Frustrating spins 1/2 and 3/2 on a singly bridged pair of triangles

Sites 1, 2, 3 have spin s = 1/2; sites 4, 5, 6 have spin s = 3/2. H = Σ J Sᵢ·Sⱼ over 7 bonds:
J = 2 on 3–4
J = 1 on 1–3, 2–3, 4–6, 5–6
J = x on 1–2, 4–5
As x rises from 0, bound the first point x* at which the ground state's total spin changes.

Bounds are rounded outwards (lower ones down, upper ones up), and the intercepts and slopes of the states' lines are rounded up. Percentages come from the printed bounds.

Write H = A + xB. For x ≤ 0, Lieb–Mattis applies to the sublattices {1,2,4,5} and {3,6}, of spins 2×1/2 + 2×3/2 = 4 and 1/2 + 3/2 = 2, so S = 2. Let E be the lowest energy with S = 2, and F that of the other 6 sectors. Certified diagonalization (<0.1 s) gives, at x = 0:
S | multiplets | energy ≥ | slope ⟨B⟩ ≤
0 | 8 | −7.988 | 2.078
1 | 21 | −8.348 | 1.299
2 | 25 | −8.717 | 2.360
3 | 20 | −6.515 | 2.320
4 | 12 | −3.331 | 2.271
5 | 5 | 0.901 | 2.230
The one sector left out has energy ≥ 6.499.

Split B into solvable pieces:
  S₁·S₂ ≥ −(1/2)×(1/2 + 1) = −0.75
  S₄·S₅ ≥ −(3/2)×(3/2 + 1) = −3.75
So B ≥ −0.75 − 3.75 = −4.5. By Weyl, F ≥ −8.348 − 4.5x while E's state at x = 0 gives E ≤ −8.716 + 2.36x, so x* ≥ 0.368/6.86 ≥ 0.0536.

E and F are concave, so they lie above their chords and below their states' lines ⟨A⟩ + x⟨B⟩. The spin holds while one of E's lines is under F's chords, and has changed once one of F's lines is under E's chords. A coarse scan first finds the spin changed at x = 0.5, so start there.
x = 0.5: E ≥ −7.56 with line −8.686 + 2.255x, and F ≥ −7.743 (S = 1) with line −8.278 + 1.072x.
  −8.686 + 2.255x minus F's chord is −0.338 at 0 and 0.1845 at 0.5, so x* ≥ 0.5×0.338/0.5225 ≥ 0.323.
  −8.278 + 1.072x minus E's chord is 0.439 at 0 and −0.182 at 0.5, so x* ≤ 0.5×0.439/0.621 ≤ 0.354.
x = 0.34: E ≥ −7.924 with line −8.705 + 2.3x, and F ≥ −7.924 (S = 1) with line −8.325 + 1.183x.
  −8.705 + 2.3x minus F's chord is −0.357 at 0 and 0.001 at 0.34, so x* ≥ 0.34×0.357/0.358 ≥ 0.3390.
  −8.325 + 1.183x minus E's chord is 0.00122 at 0.34 and −0.1735 at 0.5, so x* ≤ 0.34 + 0.16×0.00122/0.17472 ≤ 0.3412.
x = 0.3395: E ≥ −7.9251 with line −8.7055 + 2.2992x, and F ≥ −7.9241 (S = 1) with line −8.3254 + 1.1824x.
  [0, 0.3395] is safe: at worst, at 0.3395, −7.9249 < −7.9241.
  −8.7055 + 2.2992x minus F's chord is −0.0008216 at 0.3395 and 0.000228 at 0.34, so x* ≥ 0.3395 + 0.0005×0.0008216/0.0010496 ≥ 0.3398.
  −8.3254 + 1.1824x minus E's chord is 0.000616 at 0.34 and −0.1742 at 0.5, so x* ≤ 0.34 + 0.16×0.000616/0.174816 ≤ 0.3406.

So 0.3398 ≤ x* ≤ 0.3406. The width is 0.24% of the lower end, and Weyl's bound reached 16% of that end. To first order in x, S = 1 would cross at (−8.348 + 8.717)/(2.36 − 1.299) ≈ 0.348. Classical spins start to cant near 0.500. Further diagonalization finds a ground state with S = 1 at x = 0.342 and 0.5; S = 0 at x = 1; S = 1 at x = 1.5, 2, 3, 5 and 10.